Free energy of the hard-core lattice gas on the simple cubic lattice

The infinite simple cubic lattice has a site at each integer (x,y,z). Bonds join sites that differ by (1,0,0), (0,1,0) or (0,0,1). Each site holds n = 0 or 1 particles. The Boltzmann weight has a factor (1 − nᵢnⱼ) for each bond and (1/3)^nᵢ for each site. Z sums these weights on a box of N sites with free boundaries. Bound p = lim (ln Z)/N, which is −βf per site.

Bounds are rounded outwards (lower ones down, upper ones up). Gaps and percentages come from the printed numbers.

Label sublattices by x + y + z mod 2, and give the states 0, 1 independent probabilities (1, 0) on sublattice 0; (3/4, 1/4) on sublattice 1, which breaks no exclusion. By Gibbs–Bogoliubov, p is at least any state's entropy plus its mean log weight, here 0.2812 + (1/8) ln(1/3), so p ≥ 0.1438.

Order the sites by z, then y, then x, and write the weight as a product of one factor W per site, which depends on that site and on a few earlier ones, its shield. Summing over the last site turns its W into a number R(shield), and so on backwards, so each site multiplies Z by between min R and max R. Moving a positive factor from some sites in one W to their translates in another leaves p unchanged, and can make R more even. Site 0 is the origin, and its shield is the first k of 1, 2, … = (−1,0,0), (0,−1,0), (0,0,−1), (1,−1,0), (0,1,−1), (1,0,−1), (1,1,−1), (2,−1,0), (0,2,−1), (−1,1,−1), (2,0,−1), (1,2,−1), (2,1,−1), (−2,0,0). States that break an exclusion within the shield cannot occur, and are left out.

With nothing moved, only the sites that interact with site 0 matter.
W = (1 − n₀n₁)(1 − n₀n₂)(1 − n₀n₃) · (1/3)^n₀, so R(000) = 1 + 1/3 = 4/3, and otherwise R = 1.
Hence 1 ≤ e^p ≤ 4/3, and 0.000 ≤ p ≤ 0.288.

At k = 3, move factors from 1 to 0; 2 to 0 and 3 to 0.
W = (1 − n₀n₁)(1 − n₀n₂)(1 − n₀n₃) · (1/3)^n₀ · (12/13)^(3n₀ − n₁ − n₂ − n₃), so R(000) = 1 + 0.262 = 1.262, R(001) = R(010) = R(100) = 1.083, R(011) = R(101) = R(110) = 1.174, R(111) = 1.271.
Hence, rounding outwards, 1.083 ≤ e^p ≤ 1.272, and 0.079 ≤ p ≤ 0.241.

At k = 4, move factors from 1 to 0; 2 to 0; 3 to 0 and 1,2 to 0,4.
With the exclusion already obeyed on 2–4, W = (1 − n₀n₁)(1 − n₀n₂)(1 − n₀n₃) · (1/3)^n₀ · (8/9)^(3n₀ − n₀n₄ − n₁ + n₁n₂ − n₂ − n₃), so R(0000) = 1 + 0.234 = 1.234, R(0001) = 1 + 0.263 = 1.263, R(0110) = R(1010) = R(1011) = R(1110) = 1.266, and otherwise R = 1.125.
Hence, rounding outwards, 1.125 ≤ e^p ≤ 1.266, and 0.117 ≤ p ≤ 0.236.

Next, arbitrary moved factors are optimized for each side separately, the lower one by a local search. The upper bound is then the Markov entropy decomposition, which replaces the entropy per site by that of a site given its shield. Gaps are relative to Δ ≈ 0.188, the midpoint of the best bounds.
k | shield states | p ≥ | p ≤ | gap/Δ | time
3 | 8 | 0.178 | 0.235 | 30% | 0.1 s
4 | 12 | 0.178 | 0.207 | 15% | 0.1 s
5 | 18 | 0.178 | 0.207 | 15% | 0.1 s
6 | 30 | 0.178 | 0.190 | 6.4% | 0.1 s
8 | 70 | 0.178 | 0.190 | 6.4% | 0.1 s
10 | 220 | 0.1835 | 0.1900 | 3.5% | 0.2 s
12 | 520 | 0.1858 | 0.1900 | 2.2% | 0.3 s
14 | 1,110 | 0.1860 | 0.1900 | 2.1% | 1 s

Adding (1,0,−1) at k = 6 divides the gap by 2.4, while adding (0,1,−1) at k = 5 doesn't change it to the digits shown. The Bethe approximation, 0.1859, lies 0.053% of Δ below the best lower bound. At k = 12, the upper bound is 0.288 with nothing moved, 0.2341 with one-site factors, 0.1915 with pairs and 0.1900 with triples, as with all factors.

The local distribution that attains the k = 14 upper bound has, uncertified, ⟨nᵢ⟩ = 0.129, against 0.125 in the product state. With the weight (1/3)^(nᵢ) changed to w^(nᵢ), the bounds on p are these.
w | product state ≥ | k = 12 ≥ | k = 12 ≤
1/8 | 0.058 | 0.09233 | 0.09268
1/5 | 0.091 | 0.1311 | 0.1324
1/4 | 0.111 | 0.1534 | 0.1556
1/3 | 0.143 | 0.1858 | 0.1900
2/5 | 0.168 | 0.2086 | 0.2149
1/2 | 0.202 | 0.2388 | 0.2487
2/3 | 0.255 | 0.281 | 0.299